The saturation field of a spin-(½, 2, ½) Heisenberg strip with three sites, one square and three pentagons per cell

Each cell n ∈ ℤ has spins aₙ, bₙ and cₙ of lengths ½, 2 and ½ (ħ = 1), and

H = H₀ − h Sᶻ_total, with H₀ = Σₙ [aₙ·cₙ + cₙ·bₙ₊₁ + aₙ·aₙ₊₁ + bₙ·bₙ₊₁ + bₙ·aₙ₊₁].

Bracket h_sat, the least h at which the polarized state is a ground state.

Upper bounds are rounded up.

The polarized state has ⟨H₀⟩ = 2 × 1/4 + 2 × 1 + 4 = 6.5 per cell. A magnon (one spin lowered by a step) of momentum k costs an eigenvalue of h + T, where the Hermitian matrix T has

T_aa = −3.5 + cos k, T_bb = −5 + 4 cos k, T_cc = −2.5, T_ab = e^(−ik), T_ac = 0.5, T_bc = e^(−ik).

With u = cos k, det(h + T) = h³ + 5uh² − 11h² + 4u²h − 31.5uh + 36.5h − 8u² + 45.5u − 37.5. This is h(h − 3)² at k = 0 and h³ − 16h² + 72h − 91 at k = π. Over all k, the largest root in h occurs at k = π. Below it a magnon lowers the energy, so h_sat ≥ h₁ ≈ 9.325835.

For each spin let ν = s − Sᶻ and β = S⁺/√(2s). Then, summing the quadratic form over sites, H = const + β†(h + T)β + V, with

V = Σₙ [ν(aₙ)ν(cₙ) + ν(cₙ)ν(bₙ₊₁) + ν(aₙ)ν(aₙ₊₁) + ν(bₙ)ν(bₙ₊₁) + ν(bₙ)ν(aₙ₊₁) + (h − 5) ν(bₙ)(ν(bₙ) − 1)/4].

Every part is nonnegative at h₁, so h_sat = h₁ exactly.

For comparison, H is the sum of the translates of

K = a₁·c₁ + c₁·b₂ + a₁·a₂ + b₁·b₂ + b₁·a₂ − h[(1/2) (aᶻ₁ + aᶻ₂ + bᶻ₁ + bᶻ₂) + cᶻ₁],

whose polarized state lies below all its states with 1, 2, 3 and 4 magnons beyond h ≈ 9.594, 8.601, 7.614 and 6.651 respectively (no larger number needs more than the highest of these), so h_sat ≤ 9.594. Adding to K the best terms that cancel between translates gives 9.32584.

With coupling g on bₙ·aₙ₊₁, the cluster a₁…a₃ confirms each h₁ as h_sat to 0.00001:

g | h₁ | reached at
−1 | 8.3233 | k = π
0.25 | 8.7891 | k = π
0.5 | 8.9384 | k = π
1.5 | 9.8599 | k = π
2 | 10.5570 | k = π
3 | 12.3661 | k = π